Raising a lower bound a few operators at a time: one C–N σ bond and one N–F σ bond of the molecule CC(N)NF, with one electron removed

The molecule C₂H₇FN₂ (SMILES CC(N)NF, with its heavy atoms numbered from the left). Bond lengths in Å: C2–N4 1.46; N4–F 1.42. We keep 4 electrons in 4 delocalized RHF/6-31G orbitals, named by their main parts, and freeze the other 38. Filled in the mean field: 1 = σ(N4–F) + σ(C2–N4), 2 = σ(N4–F) − σ(C2–N4). Empty: 3 = σ*(N4–F), 4 = σ*(C2–N4).

Let a_p and b_p remove an up and a down electron from orbital p, and E_pq = a_p†a_q + b_p†b_q. Then H = Σ h_pq E_pq + ½ Σ (pq|rs) (E_pq E_rs − δ_qr E_ps) is defined by these rounded integrals, with h_pq = h_qp and (pq|rs) = (qp|rs) = (rs|pq). Any others are set to zero. That can drop small repulsion integrals, apart from their mean field, which we add to h. With that and the rounding, this H is only a model of the active space. Energies are in millihartree.
h11 = −2702, h22 = −2364, h33 = −1817, h44 = −1339, h12 = −12, h13 = −149, h14 = 150, h23 = 8, h24 = −170, h34 = −7
(11|11) = 667, (11|22) = 578, (11|33) = 645, (11|44) = 496, (22|22) = 586, (22|33) = 564, (22|44) = 547, (33|33) = 704, (33|44) = 465, (44|44) = 642
(12|12) = 169, (13|13) = 142, (14|14) = 58, (23|23) = 106, (24|24) = 115, (34|34) = 28
(11|12) = 42, (11|13) = 34, (11|14) = −66, (11|23) = −46, (11|24) = 60, (11|34) = −10, (22|12) = −30, (22|13) = 13, (22|14) = −37, (22|23) = 7, (22|24) = 48, (22|34) = 8, (33|12) = 83, (33|13) = 34, (33|14) = −76, (33|23) = −31, (33|24) = 99, (33|34) = 21, (44|12) = −135, (44|13) = 75, (44|14) = −9, (44|23) = 75, (44|24) = 4, (44|34) = −15
(12|13) = −77, (12|14) = −3, (12|23) = −89, (12|24) = 10, (12|34) = 20, (13|14) = −33, (13|23) = 85, (13|24) = 42, (13|34) = −12, (14|23) = 3, (14|24) = −72, (14|34) = −4, (23|24) = 22, (23|34) = 14, (24|34) = 30

Here we take one electron away, and keep the same orbitals and geometry.

E₀ is the lowest energy of this finite-basis H for N↑ = 2 up and N↓ = 1 down electrons. Write u_p = a_p†a_p and d_p = b_p†b_p for the occupations. ⟨H⟩ is linear in the moments, the expectation values of normal-ordered products, which make up the reduced density matrices (RDMs). As H is real, we can take the state to be real, so that a product and its adjoint have the same moment. Minimizing ⟨H⟩ over all values of the moments that meet a chosen set of necessary conditions is a semidefinite program, and gives a lower bound (the variational 2-RDM method, or bootstrap).

The N-representability conditions that we impose are:
- Sum rules: ⟨(N↑ − 2)X⟩ = ⟨(N↓ − 1)X⟩ = 0, where X is 1, a_p†a_q or b_p†b_q.
- Box bounds: a product of occupations has a moment between 0 and 1, and any other moment is within ±0.5.
- ⟨A†A⟩ ≥ 0 for each single operator A that is a product of one or two creators or annihilators.
- The square O†O has ⟨O†O⟩ ≥ 0 for every real combination O of the operators in a chosen basis, so that their moment matrix ⟨A†B⟩ is positive semidefinite. It has a block for each way of changing N↑ and N↓: a†a (with b†b and 1), a†b, b†a, aa, ba, bb, a†a†, a†b†, b†b†, a, b, a† and b†. Complete blocks give the P (pair), Q (hole pair) and G (particle–hole) conditions.

This H is small enough to diagonalize, so we do that first. To make a trial state, we take the main kets of the exact lowest state, and optimize and round their amplitudes. This trial state, which we don't normalize, gives an upper bound. In its kets, pq creates the singlet pair a_p†b_q† + a_q†b_p†, pp creates a_p†b_p†, and a lone p creates a_p†.
ψ = 500|11 2⟩ − 47|23 1⟩ − 40|33 2⟩ − 30|22 3⟩ + 27|33 1⟩ + 17|11 4⟩ − 16|14 2⟩ − 13|44 1⟩ − 10|22 1⟩ − 10|44 2⟩ − 8|13 4⟩ + 6|34 2⟩ − 3|12 3⟩ − 3|12 4⟩ − 2|24 3⟩ − 2|33 4⟩
Its energy is U ≈ −6161.384, and its correlation energy, counted from the determinant of its most occupied natural orbitals, is 38. The orbitals hold 1.96, 1.00, 0.04 and 0.01 electrons, each rounded separately. By the gap we mean U minus the lower bound, and by a gain or loss a rise or fall of the lower bound. We also solve with complete blocks beforehand, and use that bound and E₀ to judge our progress and decide when to stop.

We start with the operators that come nearest to annihilating ψ, those whose ⟨A†A⟩ in ψ is under 0.2 times its average over all states with this number and spin:
Block a†a: all but the constant, u1, u2, a3†a1, a3†a2, a4†a1, a4†a2, d1, b2†b1, b3†b1 and b4†b1
Block a†b: all but a3†b1 and a4†b1
Block b†a: all but b2†a1, b2†a2, b3†a1, b3†a2, b4†a1 and b4†a2
Block aa: all but a2a1
Block ba: all but b1a1 and b1a2
Block a†a†: all but a3†a4†
Block a†b†: all but a3†b2†, a3†b3†, a3†b4†, a4†b2†, a4†b3† and a4†b4†
Block b†b†: b1†b2†, b1†b3†, b1†b4†
Block a: a3, a4
Block b: all but b1
Block a†: a1†, a2†
Block b†: b1†
The bound is then −7053.

At each step we look for single operators or small groups that would rule out the current minimizer, and shortlist them, mainly by cheap estimates that use ψ. We try each candidate by solving again, and keep the one that raises the bound most per operator. Those that we show or work through are picked afterwards: the winner, and a sample that favours large gains and violations. Choices are made before rounding, and ties or very near ties are broken arbitrarily. Gains, losses and computed bounds follow from the rounded gaps, so a very small gain or loss shows as zero. Moments, matrix entries, weights and other diagnostics are each rounded from unrounded values, so they can disagree in the last digits, or show as zero when small. Numbers are computed in floating point unless they are called proved. Proved bounds are rounded outwards, and the windows between them come from the printed numbers, as do percentages. By the minimizer we mean the optimal moments, taken near their analytic centre if they aren't unique.

The dual solution is a certificate: it writes ⟨H⟩ as the bound plus nonnegative terms, such as weighted squares. A term's slack is its value in ψ, so the slacks add up to the gap and show where the bound, or ψ, falls short. In a tight certificate, an operator's square can therefore have a large weight only if the operator nearly annihilates ψ. A certificate's split into squares isn't unique, so squares that we quote in different places can come from different splits.

Step 1. The gap is 892. We try 45 candidates, and show 9.
(a) The minimizer has ⟨u1b1†b3⟩ = 0.5 (0.09 in ψ; coefficient 68 in ⟨H⟩, counting every term with this moment), ⟨u1d1⟩ = 1 and ⟨u1d3⟩ = 0. For O = b3a1 − 0.4 b1a1,
⟨O†O⟩ = ⟨u1d3⟩ + 0.16⟨u1d1⟩ − 0.8⟨u1b1†b3⟩ = 0.00 + 0.16 − 0.40 = −0.24, against 0.094 in ψ.
Adding b1a1 would constrain ⟨a1†b1†b3a3⟩, ⟨a1†b1†b2a3⟩, ⟨a1†b1†b4a4⟩, ⟨a1†b1†b3a4⟩ and 6 more, whose box-bound terms have slack 120 + 68 + 56 + 32 + 84 = 360. It gains 514.
(b) The minimizer has ⟨a1†b1†b3a4⟩ = 0.5 (0.01 in ψ; coefficient −66 in ⟨H⟩) and ⟨a1†b1†b3a3⟩ = −0.5 (−0.08 in ψ; coefficient 284 in ⟨H⟩). For A = a1†a3, B = a1†a4 and C = b3†b1,
⟨A†A⟩ = ⟨u3⟩ − ⟨u1u3⟩ = 0
⟨A†B⟩ = ⟨a3†a4⟩ − ⟨u1a3†a4⟩ = 0, ⟨B†B⟩ = ⟨u4⟩ − ⟨u1u4⟩ = 0
⟨A†C⟩ = ⟨a1†b1†b3a3⟩ = −0.5, ⟨B†C⟩ = ⟨a1†b1†b3a4⟩ = 0.5, ⟨C†C⟩ = ⟨d1⟩ − ⟨d1d3⟩ = 1
So O = A − B + 0.7C has ⟨O†O⟩ = −0.91, against 0.36 in ψ.
Adding b3†b1 would constrain ⟨a1†b1†b3a3⟩, ⟨a2†b1†b3a3⟩, ⟨a2†b1†b3a4⟩, ⟨a1†b1†b3a4⟩ and 2 more, whose box-bound terms have slack 120 + 76 + 41 + 32 + 30 = 299. It gains 414.
(c) The minimizer has ⟨d1a1†a3⟩ = 0.5 (0.01 in ψ; coefficient 68 in ⟨H⟩), ⟨a1†b1†b2a3⟩ = 0.5 (0.06 in ψ; coefficient −154 in ⟨H⟩), ⟨d1⟩ = 1, ⟨d2⟩ = 0, ⟨u1d2⟩ = 0, ⟨u3d1⟩ = 0, ⟨b1†b2⟩ = 0 and ⟨u1b1†b2⟩ = 0. For O = a1†b1 + a1†b2 + 0.7 a3†b1,
⟨O†O⟩ = [⟨d1⟩ − ⟨u1d1⟩] + [⟨d2⟩ − ⟨u1d2⟩] + 0.49[⟨d1⟩ − ⟨u3d1⟩] + 2[⟨b1†b2⟩ − ⟨u1b1†b2⟩] − 1.4⟨d1a1†a3⟩ − 1.4⟨a1†b1†b2a3⟩ = 0.00 + 0.00 + 0.49 + 0.00 − 0.70 − 0.70 = −0.91, against 0.39 in ψ.
Adding a3†b1 would constrain ⟨a1†b1†b3a3⟩, ⟨a2†b1†b3a3⟩, ⟨a2†b1†b2a3⟩, ⟨a1†b1†b2a3⟩ and 6 more, whose box-bound terms have slack 120 + 76 + 74 + 68 + 72 = 410. It gains 557.
Gains from other candidates: a4†b1 → 430; b2†a1 → 121; b3†a1, b4†a1 and b4†a2 → 503; b1a2 → 476; a4†b4† → 242; a2 → 52.
We keep a3†b1, which moves an electron from σ(N4–F) + σ(C2–N4) to σ*(N4–F) and flips its spin. The new certificate has a3†b1 in the square of a1†b3 + 0.72 a3†b3 − 0.63 a2†b2 − 0.29 a3†b1 + …, with weight 484, and its cross terms with a3†b1 supply all of the coefficient 284 of ⟨a1†b1†b3a3⟩ in ⟨H⟩.

In tables, O combines the new operators, and perhaps some already in the basis, so that its square has a negative average at the minimizer.

Step 2. The gap is 335. We try 33 candidates, and show 7.
Terms with most slack, taking at most one from each block: 144(0.5 − ⟨a2†b1†b4a4⟩) has 68; 116(0.5 + ⟨a1†b1†b4a4⟩) has 56.
The off-diagonal moments that lower the minimizer's energy most, relative to ψ, are ⟨a2†a4⟩ = 0.5 (0.03 in ψ; coefficient −340 in ⟨H⟩), ⟨a1†a4⟩ = −0.5 (−0.02 in ψ; coefficient 300 in ⟨H⟩), ⟨a2†b1†b4a4⟩ = 0.5 (0.03 in ψ; coefficient −144 in ⟨H⟩) and ⟨a1†b1†b4a4⟩ = −0.5 (−0.02 in ψ; coefficient 116 in ⟨H⟩).
The minimizer has ⟨a1†b1†b4a4⟩ = −0.5 (−0.02 in ψ; coefficient 116 in ⟨H⟩), ⟨a1†a4⟩ = −0.5 (−0.02 in ψ; coefficient 300 in ⟨H⟩), ⟨u1⟩ = 0.99, ⟨u4⟩ = 0.00, ⟨d4⟩ = 0.00, ⟨u1u4⟩ = 0.00, ⟨d1d4⟩ = 0 and ⟨u4b1†b4⟩ = 0.00. For O = u4 + b1†b4 + 0.7 a4†a1,
⟨O†O⟩ = ⟨u4⟩ + [⟨d4⟩ − ⟨d1d4⟩] + 0.49[⟨u1⟩ − ⟨u1u4⟩] + 2⟨u4b1†b4⟩ + 1.4⟨a1†a4⟩ + 1.4⟨a1†b1†b4a4⟩ = 0.00 + 0.00 + 0.49 + 0.00 − 0.70 − 0.70 = −0.91, against 0.43 in ψ.
Adding a4†a1 would constrain ⟨a1†b1†b4a4⟩, ⟨a1†a2†a4a3⟩, ⟨a1†b1†b3a4⟩, ⟨u1a2†a4⟩ and 2 more, whose box-bound terms have slack 56 + 38 + 32 + 14 + 14 = 154. It gains 197.
Other candidates:
add | O | ⟨O†O⟩ | in ψ | gain
1 | a1†a4 + 0.4 | −0.24 | 0.14 | 81
a3†a2 | a1†a4 − 0.4 a3†a2 | −0.24 | 0.15 | 80
a4†a2 | u4 + b1†b4 − 0.7 a4†a2 | −0.91 | 0.41 | 222
a4†b1 | a1†b2 + a1†b3 + a2†b4 + a4†b1 | −2.0 | 0.89 | 294
b4†a2 | b1†a4 + 0.4 b4†a2 | −0.24 | 0.14 | 101
b1a2 | b2a4 + b3a4 + 0.7 b1a2 | −0.93 | 0.44 | 164
We keep a4†b1, which moves an electron from σ(N4–F) + σ(C2–N4) to σ*(C2–N4) and flips its spin.

Step 3. The gap is 41.4. We try 23 candidates.
Off the diagonal, the energy is lowered most by ⟨a1†a2†a4a3⟩ = −0.5 (−0.02 in ψ; coefficient 78 in ⟨H⟩), ⟨a2†a4⟩ = 0.056 (0.031 in ψ; coefficient −340 in ⟨H⟩), ⟨u1b1†b2⟩ = −0.010 (0.019 in ψ; coefficient 84 in ⟨H⟩) and ⟨a1†b1†b3a3⟩ = −0.085 (−0.077 in ψ; coefficient 284 in ⟨H⟩).
As a check, we then solve for each operator not yet in block a†a, with these gains: the constant → 0.4; u1 → 0.4; u2 → 0.5; a3†a1 → 32.5; a3†a2 → 34.5; a4†a1 → 30.7; a4†a2 → 34.0; d1 → 0.4; b2†b1 → 0.2; b3†b1 → 0.4; b4†b1 → 0.3.
And for each not yet in block b†a: b2†a1 → 0.0; b2†a2 → 0.3; b3†a1 → 0.0; b3†a2 → 0.1; b4†a1 → 0.0; b4†a2 → 0.0.
And for each not yet in block aa: a2a1 → 34.8.
And for each not yet in block ba: b1a1 → 1.0; b1a2 → 1.8.
And for each not yet in block a†a†: a3†a4† → 34.8.
The best of these is also the best of our candidates. We keep a2a1, which takes a pair from σ(N4–F) + σ(C2–N4) and σ(N4–F) − σ(C2–N4).

If a square averages to −v at the minimizer, forcing it up to zero should raise the bound by about kv²/2, where k is its stiffness. A new operator often gains more than that, since it allows other squares too. One extra solve gives the stiffness of every square: 1/k = gᵀ(∇²Φ)⁻¹g, where g is the gradient of that average with respect to the independent moments, and Φ = −μ Σ log det is the interior-point solver's barrier, summed over the blocks and scalar inequalities, at the central path's point with μ = gap/200. These estimates can be a poor guide, so we leave them out at steps where box bounds account for much of the gap.

Step 4. The gap is 6.63. We try 23 candidates, and show 8.
Terms with most slack: the square of a4a3 − 0.33 a4a1 − 0.15 a4a2 + 0.1 a2a1 + … with weight 407 has 1.9; the square of a2†b3 − 0.9 a2†b4 − 0.72 a2†b1 − 0.5 a4†b4 + … with weight 264 has 1.3.
Off the diagonal, the energy is lowered most by ⟨a1†a2†a4a3⟩ = −0.08 (−0.02 in ψ; coefficient 78 in ⟨H⟩), ⟨a1†b1†b3a3⟩ = −0.089 (−0.077 in ψ; coefficient 284 in ⟨H⟩) and ⟨a2†a4⟩ = 0.040 (0.031 in ψ; coefficient −340 in ⟨H⟩).
The minimizer has ⟨a1†a2†a4a3⟩ = −0.08 (−0.02 in ψ; coefficient 78 in ⟨H⟩). For A = a2†a4, B = b1†b3, C = a3†a1 and D = u2,
⟨A†A⟩ = ⟨u4⟩ − ⟨u2u4⟩ = 0.0091
⟨A†B⟩ = ⟨a2†b3†b1a4⟩ = 0.0018, ⟨B†B⟩ = ⟨d3⟩ − ⟨d1d3⟩ = 0.0177
⟨A†C⟩ = ⟨a1†a2†a4a3⟩ = −0.078, ⟨B†C⟩ = ⟨a1†b1†b3a3⟩ = −0.089, ⟨C†C⟩ = ⟨u1⟩ − ⟨u1u3⟩ = 0.98
⟨A†D⟩ = ⟨a2†a4⟩ = 0.040, ⟨B†D⟩ = ⟨u2b1†b3⟩ = 0.080, ⟨C†D⟩ = ⟨u2a1†a3⟩ = 0.01, ⟨D†D⟩ = ⟨u2⟩ = 0.98
So O = A + 0.9B + 0.2C − 0.1D has ⟨O†O⟩ = −0.010, against 0.017 in ψ.
Adding u2 and a3†a1 would give the enlarged matrix the lowest eigenvalue −0.010, whose eigenvector's square has stiffness 45000, which suggests a gain of 2.3. They gain 2.64, and separately they gain 0.23 and 0.50.
Other candidates:
add | lowest eigenvector of the enlarged matrix | eigenvalue −v | eigenvector's square in ψ | k | kv²/2 | gain
u2, a3†a1, a3†a2 | 0.5 a2†a4 + 0.5 b1†b3 − 0.4 a1†a4 − 0.4 b1†b2 + … | −0.014 | 0.0030 | 38000 | 3.7 | 4.56
a3†a2 | 0.7 a1†a4 + 0.5 b1†b2 + 0.4 a3†a4 − 0.1 a3†a2 + … | −0.0049 | 0.0035 | 49000 | 0.59 | 0.88
a4†a2 | 0.6 a1†a3 + 0.4 d3 − 0.4 b1†b4 + 0.08 a4†a2 + … | −0.0025 | 0.0045 | 92000 | 0.29 | 0.47
b3†b1 | 0.6 a1†a3 + 0.5 a2†a4 − 0.3 a1†a4 + 0.1 b3†b1 + … | −0.0031 | 0.0024 | 42000 | 0.20 | 0.38
b4†b1 | 0.5 d3 − 0.3 a1†a4 + 0.3 a1†a3 − 0.05 b4†b1 + … | −0.00067 | 0.00074 | 120000 | 0.03 | 0.14
b1a2 | 0.5 b2a3 + 0.5 b1a4 + 0.4 b4a4 − 0.1 b1a2 + … | −0.0067 | 0.00038 | 36000 | 0.81 | 1.39
b3b1, b4b1 | 0.7 b3b1 + 0.7 b4b1 | −0.0010 | 0 | 160000 | 0.08 | 0.16
We keep u2, a3†a1 and a3†a2. To see why b1†b3 and u2 go together, note that b1†b3|23 1⟩ = −u2|11 2⟩. These kets have amplitudes −47 and 500 in ψ, so they cancel in b1†b3 − 0.094 u2. Its square averages to 0.010 in ψ, against 0.018 for b1†b3 alone.

Step 5. The gap is 2.069. We try 22 candidates, and show 10.
Terms with most slack: the square of a2†b4 − 0.81 a2†b3 − 0.53 a1†b4 + 0.47 a2†b1 + … with weight 370 has 0.5; the square of b1†b3 + 0.54 d3 − 0.44 a1†a4 + 0.34 b3†b4 + … with weight 392 has 0.44; the square of b1a4 − 0.67 b2a4 + 0.63 b4a4 + 0.52 b3a1 + … with weight 282 has 0.29.
(a) The minimizer has ⟨d3b1†b4⟩ = 0.0009 (0.0000 in ψ; coefficient −128 in ⟨H⟩), ⟨d1d3⟩ = 0 and ⟨d3d4⟩ = 0. For O = b3b1 + b4b3,
⟨O†O⟩ = ⟨d1d3⟩ + ⟨d3d4⟩ − 2⟨d3b1†b4⟩ = 0.00000 + 0.00000 − 0.00180 = −0.00180, against 0 in ψ.
Adding b3b1 and b4b3 would give eigenvalue −0.00095 and stiffness 120000, so we expect 0.054. They gain 0.061.
(b) The minimizer has ⟨b1†b3†b4b2⟩ = −0.0016 (0.0000 in ψ; coefficient 34 in ⟨H⟩) and ⟨d2d4⟩ = 0. For O = b3b1 + b4b2,
⟨O†O⟩ = ⟨d1d3⟩ + ⟨d2d4⟩ + 2⟨b1†b3†b4b2⟩ = 0.0000 + 0.0000 − 0.0032 = −0.0032, against 0 in ψ.
Adding b3b1 and b4b2 would give eigenvalue −0.0016 and stiffness 75000, so we expect 0.10. They gain 0.077.
(c) The minimizer has ⟨a1†b1†b4a4⟩ = −0.025 (−0.019 in ψ; coefficient 116 in ⟨H⟩), ⟨a1†b1†b3a3⟩ = −0.082 (−0.077 in ψ; coefficient 284 in ⟨H⟩), ⟨a3†b3†b4a4⟩ = −0.00014 (0.00019 in ψ; coefficient 56 in ⟨H⟩), ⟨u1d1⟩ = 0.97, ⟨u3d3⟩ = 0.0095 and ⟨u4d4⟩ = 0.0009. For O = b4a4 + 0.6 b3a3 + 0.08 b1a1,
⟨O†O⟩ = ⟨u4d4⟩ + 0.36⟨u3d3⟩ + 0.0064⟨u1d1⟩ + 1.2⟨a3†b3†b4a4⟩ + 0.16⟨a1†b1†b4a4⟩ + 0.096⟨a1†b1†b3a3⟩ = 0.00090 + 0.00342 + 0.00621 − 0.00017 − 0.00400 − 0.00787 = −0.00151, against 0.00018 in ψ.
Adding b1a1 would give eigenvalue −0.0024 and stiffness 93000, so we expect 0.27. It gains 0.418.
Gains from other candidates: the constant → 0.117; a4†a2 → 0.593; b2†b1 → 0.198; b3†b1 → 0.387; b4†b1 → 0.422; b2†a2, b3†a1 and b4†a2 → 0.027; b1a2 → 0.787.
We keep b1a2, which takes a pair from σ(N4–F) + σ(C2–N4) and σ(N4–F) − σ(C2–N4).

Step 6. The gap is 1.282. We try 22 candidates, and show 8.
Slack in each block or other part of the certificate, leaving out any that rounds to zero: a†a 0.58, a†b 0.50, ba 0.20.
Terms with most slack: the square of b1†b3 + 0.62 d3 + 0.55 a2†a4 − 0.48 a1†a4 + … with weight 302 has 0.43; the square of a2†b3 − 0.72 a2†b4 − 0.61 a1†b3 + 0.6 a1†b4 + … with weight 360 has 0.28.
add | eigenvector | −v | in ψ | k | kv²/2 | gain
1 | 0.6 u4 − 0.4 a1†a2 + 0.3 a1†a4 − 0.2 + … | −0.00020 | 0.00039 | 1500000 | 0.030 | 0.040
a4†a1, a4†a2 | 0.7 b1†b3 − 0.5 b1†b4 + 0.3 d3 + 0.2 a2†a4 + … | −0.0023 | 0.00052 | 280000 | 0.74 | 0.974
a4†a2 | 0.6 b1†b3 − 0.4 b1†b4 + 0.4 a1†a3 + 0.05 a4†a2 + … | −0.0015 | 0.00078 | 380000 | 0.43 | 0.603
b2†b1 | 0.4 a2†a4 + 0.4 b3†b2 + 0.3 d4 − 0.05 b2†b1 + … | −0.00056 | 0.00046 | 650000 | 0.10 | 0.124
b2†b1, b3†b1 | 0.5 a2†a4 + 0.5 a1†a3 + 0.5 a2†a3 − 0.3 a1†a4 + … | −0.0020 | 0.00064 | 74000 | 0.15 | 0.280
b1a1 | 0.6 b3a3 − 0.4 b2a3 + 0.4 b4a4 + 0.1 b1a1 + … | −0.0011 | 0.00006 | 190000 | 0.11 | 0.394
b3b1, b4b3 | 0.7 b3b1 + 0.7 b4b3 | −0.00057 | 0 | 120000 | 0.019 | 0.022
b4b2, b4b3 | 0.7 b4b2 + 0.7 b4b3 | −0.00039 | 0 | 600000 | 0.046 | 0.052
We keep a4†a2, which moves an electron from σ(N4–F) − σ(C2–N4) to σ*(C2–N4).

Step 7. The gap is 0.679. We try 22 candidates, and show 8.
Terms with most slack: the square of b1†b3 + 0.65 d3 − 0.45 a1†a4 + 0.45 a1†a3 + … with weight 353 has 0.29; the square of b1a3 + 0.76 b1a4 + 0.66 b4a4 − 0.51 b4a3 + … with weight 199 has 0.09.
Off the diagonal, the energy is lowered most by ⟨a1†a2†a4a3⟩ = −0.022 (−0.016 in ψ; coefficient 78 in ⟨H⟩), ⟨a1†b1†b3a4⟩ = 0.019 (0.012 in ψ; coefficient −66 in ⟨H⟩), ⟨a1†b1†b4a4⟩ = −0.023 (−0.019 in ψ; coefficient 116 in ⟨H⟩) and ⟨u1b1†b2⟩ = 0.014 (0.019 in ψ; coefficient 84 in ⟨H⟩).
add | eigenvector | −v | in ψ | k | kv²/2 | gain
a4†a1 | 0.6 b1†b3 − 0.5 b1†b4 + 0.3 a2†a4 − 0.04 a4†a1 + … | −0.00078 | 0.00023 | 1000000 | 0.30 | 0.371
a4†a1, b2†b1, b3†b1 | 0.6 a2†a3 + 0.4 b1†b3 − 0.4 b1†b4 + 0.4 a1†a3 + … | −0.0017 | 0.00020 | 180000 | 0.26 | 0.535
b2†b1 | 0.4 a1†a4 + 0.4 d4 + 0.3 b3†b2 − 0.06 b2†b1 + … | −0.00030 | 0.00037 | 380000 | 0.017 | 0.038
b4†b1 | 0.8 a1†a4 − 0.4 b1†b3 + 0.3 a3†a4 + 0.04 b4†b1 + … | −0.00033 | 0.00016 | 930000 | 0.051 | 0.095
b1a1 | 0.5 b4a4 + 0.5 b3a3 − 0.4 b2a3 + 0.1 b1a1 + … | −0.0010 | 0.00006 | 160000 | 0.080 | 0.212
b2b1, b4b2 | 0.7 b2b1 − 0.7 b4b2 | −0.00032 | 0 | 150000 | 0.008 | 0.007
b3b1, b4b2, b4b3 | 0.6 b3b1 + 0.6 b4b2 + 0.5 b4b3 | −0.00071 | 0 | 71000 | 0.018 | 0.047
b4b2, b4b3 | 0.7 b4b2 + 0.7 b4b3 | −0.00030 | 0 | 830000 | 0.037 | 0.040
We keep a4†a1, which moves an electron from σ(N4–F) + σ(C2–N4) to σ*(C2–N4).

With 9 operators added, the bound is −6161.692 and the gap is 0.308. We stop here, because little is left to gain in this way.

To judge what completing one block would gain, we can add up kv²/2 over the negative eigenvectors that it would have at the last minimizer:
block | lowest eigenvalue | Σ kv²/2 | gain
a†a | −0.00084 | 0.11 | 0.192
b†a | −0.000029 | <0.001 | 0.000
ba | −0.00086 | 0.069 | 0.119
bb | −0.00053 | 0.015 | 0.085
a†a† | 0 | 0 | 0.000
a†b† | 0.0001 | 0 | 0.000
b†b† | 0.0029 | 0 | 0.000
Completing every block, which gives all of P, Q and G, would leave a gap of 0.086. Adding the T1 and T2 conditions as well, ⟨O†O + OO†⟩ ≥ 0 for every cubic O, would leave 0.055.

Call an orbital full if it holds over 1.5 electrons in ψ, empty if under 0.5, and otherwise half-full. This is what the bound loses when a whole class of operators is taken out of the basis, leaving aside the constant and any linear operators:
takes electrons from | puts them into | operators | loss
half-full | full | 4 | 77.4
empty | full | 8 | 292.7
full | half-full | 2 | 1.380
half-full | half-full | 3 | 5.52
empty | half-full | 8 | 4.36
full | empty | 4 | 329
half-full | empty | 6 | 42.0
empty | empty | 16 | 3.56
full | full | 2 | 0.473
full, half-full | – | 3 | 0.665
empty, full | – | 6 | 0.838
empty, half-full | – | 6 | 1.407
empty, empty | – | 5 | 1.006
half-full, half-full | – | 1 | 0.048
– | full, half-full | 4 | 0.000
– | empty, full | 8 | 0.000
– | empty, half-full | 4 | 0.000
– | full, full | 1 | 0.000
– | half-full, half-full | 1 | 0.000

The sum-of-squares certificate for the conditions that we chose, rounded to rational numbers and verified in exact arithmetic, proves E₀ ≥ −6161.693. These are some of its main squares:
weight | operator | slack
781 | a1†b4 − 0.29 a1†b2 − 0.27 a2†b4 + 0.21 a4†b2 + … | 0.027
731 | a1†b3 − 0.34 a1†b2 + 0.12 a2†b1 − 0.11 a3†b1 + … | 0.001
601 | b1†b3 + 0.42 d3 + 0.3 a2†a4 + 0.22 a1†a3 + … | 0.089
536 | a2†b3 − 0.54 a2†b2 − 0.31 a2†b4 + 0.17 a3†b4 + … | 0.005
365 | a1†b2 + 0.38 a2†b2 − 0.29 a2†b1 − 0.16 a3†b3 + … | 0.010
280 | b2a3 + 0.81 b3a3 + 0.73 b4a3 + 0.32 b1a3 + … | 0.003
Since a1†b4 takes an electron from the nearly empty σ*(C2–N4), it nearly annihilates ψ, and its square averages to only 0.0006 there.
Note that a1†b3|33 2⟩ = −a3†b1|11 2⟩. These kets have amplitudes −40 and 500 in ψ, so they cancel in a1†b3 − 0.08 a3†b1. Its square averages to 0.00014 in ψ, against 0.0063 for a1†b3 alone.
Since b1†b3 takes an electron from the nearly empty σ*(N4–F), it nearly annihilates ψ, and its square averages to only 0.018 there.

With the trial state, we have proved −6161.693 ≤ E₀ ≤ −6161.383, a window of 0.310, or 0.82% of ψ's correlation energy. Our earlier diagonalization gave E₀ ≈ −6161.439, so the lower bound is off by 0.254 and the upper by 0.056.